Casimir bounds for Fe₁₂ as a hexagonal prism

All 12 sites are Fe³⁺ (s = 5/2). H = Σ J Sᵢ·Sⱼ over 18 bonds (model values, cm⁻¹):
J = 60 on 1–7, 2–8, 3–9, 4–10, 5–11, 6–12
J = 10 on 1–2, 1–6, 2–3, 3–4, 4–5, 5–6, 7–8, 7–12, 8–9, 9–10, 10–11, 11–12
Bound E₀, the lowest of its 2.2×10⁹ energies, by splitting H into solvable pieces.

Bounds, including those in the coupled state's steps, are rounded outwards (lower ones down, upper ones up). Gaps, the slack and its shares come from the printed numbers.

If H is a sum of pieces, E₀ is at least the sum of their lowest eigenvalues. S(A) sums the spins on the sites A, so S(A)² = Σ s(s+1) + 2Σ Sᵢ·Sⱼ. Two such spins of sizes a and b, coupled to c (written a ⊗ b → c), have S(A)·S(B) = [c(c+1) − a(a+1) − b(b+1)]/2. Images are under the 24 symmetries generated by (2 6)(3 5)(8 12)(9 11), (1 2 3 4 5 6)(7 8 9 10 11 12) and (1 7)(2 8)(3 9)(4 10)(5 11)(6 12).

Minimizing each bond, E₀ ≥ −12×10×(5/2)×(5/2 + 1) − 6×60×(5/2)×(5/2 + 1) = −4200. That would need S₁·S(2,6,7) = −3×8.75 = −26.25, below its minimum −21.25.

A star is a site with some of its neighbours. A linear program shares the couplings among stars:
  5 S₁·S(2,7) ≥ −5×(5/2)×(5 + 1) = −75 [24 images]
  40 S₁·S₇ ≥ −40×(5/2)×(5/2 + 1) = −350; likewise S₂·S₈, S₃·S₉, S₄·S₁₀, S₅·S₁₁ and S₆·S₁₂
Pairs in several pieces get their full J: 2×5 = 10 on 1–2; 40 + 4×5 = 60 on 1–7 (and pairs equivalent by symmetry). So E₀ ≥ −24×75 − 6×350 = −3900. Bicliques such as S(1,8)·S(2,7) gain nothing.

Any state's mean energy bounds E₀ from above. A collinear state with 2, 4, 6, 7, 9, 11 down satisfies every bond and gives −6×375 − 12×62.5 = −3000. In a coupled state Sᵢ acts as gᵢS(A) (projection theorem), with g = 1 at first. Joining A to B adds the energy K times the product S(A)·S(B), where K = Σ J gᵢgⱼ over the bonds between them:
  Align S(3,8,10) to 15/2: g = 1/3.
  Align S(6,7,11) to 15/2: g = 1/3.
  S(3,8,10) with S₉, 15/2 ⊗ 5/2 → 5: product (30 − 63.75 − 8.75)/2 = −21.25, K = 60×(1/3) + 2×10×(1/3) = 80/3, energy −1700/3; g scales by (63.75 − 21.25)/30 = 17/12 and −5/12.
  S(3,8,9,10) with S₅, 5 ⊗ 5/2 → 15/2: product (63.75 − 30 − 8.75)/2 = 12.5, K = 0, energy 0; g scales by (30 + 12.5)/63.75 = 2/3 and 1/3.
  S(3,5,8,9,10) with S₄, 15/2 ⊗ 5/2 → 5: product (30 − 63.75 − 8.75)/2 = −21.25, K = 10×(17/54) + 10×(1/3) + 60×(17/54) = 685/27, energy < −539.1; g scales by (63.75 − 21.25)/30 = 17/12 and −5/12.
  S₁ with S(3,4,5,8,9,10), 5/2 ⊗ 5 → 15/2: product (63.75 − 8.75 − 30)/2 = 12.5, K = 0, energy 0; g scales by (8.75 + 12.5)/63.75 = 1/3 and 2/3.
  S(6,7,11) with S₁₂, 15/2 ⊗ 5/2 → 5: product (30 − 63.75 − 8.75)/2 = −21.25, K = 60×(1/3) + 2×10×(1/3) = 80/3, energy −1700/3; g scales by (63.75 − 21.25)/30 = 17/12 and −5/12.
  S₂ with S(6,7,11,12), 5/2 ⊗ 5 → 15/2: product (63.75 − 8.75 − 30)/2 = 12.5, K = 0, energy 0; g scales by (8.75 + 12.5)/63.75 = 1/3 and 2/3.
  S(1,3,4,5,8,9,10) with S(2,6,7,11,12), 15/2 ⊗ 15/2 → 0: product (0 − 63.75 − 63.75)/2 = −63.75, K > 24.204, energy < −1543.0.
So E₀ ≤ −2×1700/3 − 539.1 − 1543.0 < −3215.4, with S = 0.

method | certified E₀ | relative gap to −3564.3
18 bonds | ≥ −4200.0 | 18%
+ 48 stars | ≥ −3900.0 | 9.4%
+ 6 bicliques | ≥ −3900.0 | 9.4%
+ mixtures of S(A)², S(B)², S(A)·S(B) on pairs, ≤ 6 connected sites, stars or bicliques (<0.1 s) | ≥ −3900.0 | 9.4%
SDP, ⟨O†O⟩ ≥ 0 for O linear in the spins (7 moments, <0.1 s) | ≥ −4200.1 | 18%
SDP, O quadratic (135 moments, 0.1 s) | ≥ −3580.1 | 0.44%
collinear | ≤ −3000.0 | 16%
coupled | ≤ −3215.4 | 9.8%
matrix-product state (80 multiplets kept, S = 0, 2 s) | ≤ −3564.3 | 0

Uncertified ⟨Sᵢ·Sⱼ⟩, averaged over images, in the matrix-product state (coupled state in brackets): −5.39 (−6.70) on 1–2, −8.10 (−6.70) on 1–7. The last split's slack, −3564.3 + 3900 = 335.7, divides among its pieces by how far their means in that state (from unrounded correlations) exceed their minima:
piece | mean | minimum | share with images
5 S₁·S(2,7) | −67.5 | −75 | 54%
40 S₁·S₇ | −324.1 | −350 | 46%